A renormalized lower bound for the chain with the chiral three-spin term XXZ in a field

Each site n ∈ ℤ has a spin ½, with Pauli matrices Xₙ, Yₙ, Zₙ, and

H = Σₙ [XₙXₙ₊₁Zₙ₊₂ − 0.25 Zₙ].

Bound the ground-state energy per site, e, by consistent marginals that a matrix-product tensor compresses.

Bounds are rounded outwards (lower ones down, upper ones up). Gaps come from the printed numbers.

Take the matrix-product state with A(↑) = [[9, 0], [0, 0]] and A(↓) = [[0, 5], [−5, 0]]. On the entries 11, 12, 22 of a symmetric M, its transfer map M → ΣAMAᵀ is [[81, 0, 25], [0, −25, 0], [25, 0, 0]], with leading eigenvalue (81 + √9061)/2 ≈ 88.09. Contracting with the fixed point [[0.779, 0], [0, 0.221]] (shown rounded) on both sides gives ⟨XₙXₙ₊₁Zₙ₊₂⟩ = −0.4052 and ⟨Zₙ⟩ = 0.7019, so e ≤ −0.5806. Bond dimension χ = 48 gives e ≤ −0.62439. The best product state found has −0.53791, which puts the correlation energy at about 0.08648. Gaps to −0.62439, in brackets below, are fractions of that.

Minimizing the energy over density matrices of a window whose left and right marginals agree gives e ≥ −1.018 on 3 sites (455%), −0.75001 on 4 (145%), −0.643 on 5 (22%), −0.642 on 6 (20%), −0.6323 on 7 (9.1%) and −0.62527 on 8 (1.0%), the last in 12 s.

Beyond six sites, keep only ω = (1⊗W⊗1)ρ(1⊗W⊗1)ᵀ, of side 4χ², where W sends the inner spins to the product of their matrices: ↑↑ → [[81, 0], [0, 0]], ↑↓ → [[0, 45], [0, 0]], ↓↑ → [[0, 0], [−45, 0]], ↓↓ → [[−25, 0], [0, −25]], and so on. If R and L multiply in one more spin's matrix on the right and on the left, the next length's ω′ ⪰ 0 has tr_right ω′ = (1⊗R)ω(1⊗R)ᵀ and tr_left ω′ = (L⊗1)ω(L⊗1)ᵀ. The state is also averaged over the rotation by π about z, which the six-site ρ must respect. The true state meets all these conditions whatever the tensor, so each entry below is a lower bound on e. A column ends when it stalls, closes the gap or grows costly.

sites | side of ρ | the tensor above | a χ = 3 tensor with energy −0.6172 | a χ = 4 tensor with energy −0.6224
8 | 256 | −0.637 (15%), 0.08 s | −0.6320 (8.8%), 0.3 s | −0.6274 (3.5%), 2 s
12 | 4096 | −0.637 (15%), 0.1 s | −0.6318 (8.6%), 0.9 s | −0.6272 (3.2%), 9 s
16 | 65536 | not run | −0.6318 (8.6%), 2 s | −0.6271 (3.1%), 25 s

With χ = 2, 3 or 4, compression by these tensors does no better than eight full sites. A random χ = 2 tensor gives −0.635 (12%) on 12 sites, which beats the tensor above there. Altogether −0.62527 ≤ e ≤ −0.62439. The lower bound comes from the uncompressed window of eight sites, and the upper from the state with χ = 48, by separate certificates that are not printed.

uncertified mean | optimum on 16 sites, χ = 4 | a trial state of large χ
XₙXₙ₊₁Zₙ₊₂ | −0.4830 | −0.4690
Zₙ | 0.5766 | 0.6214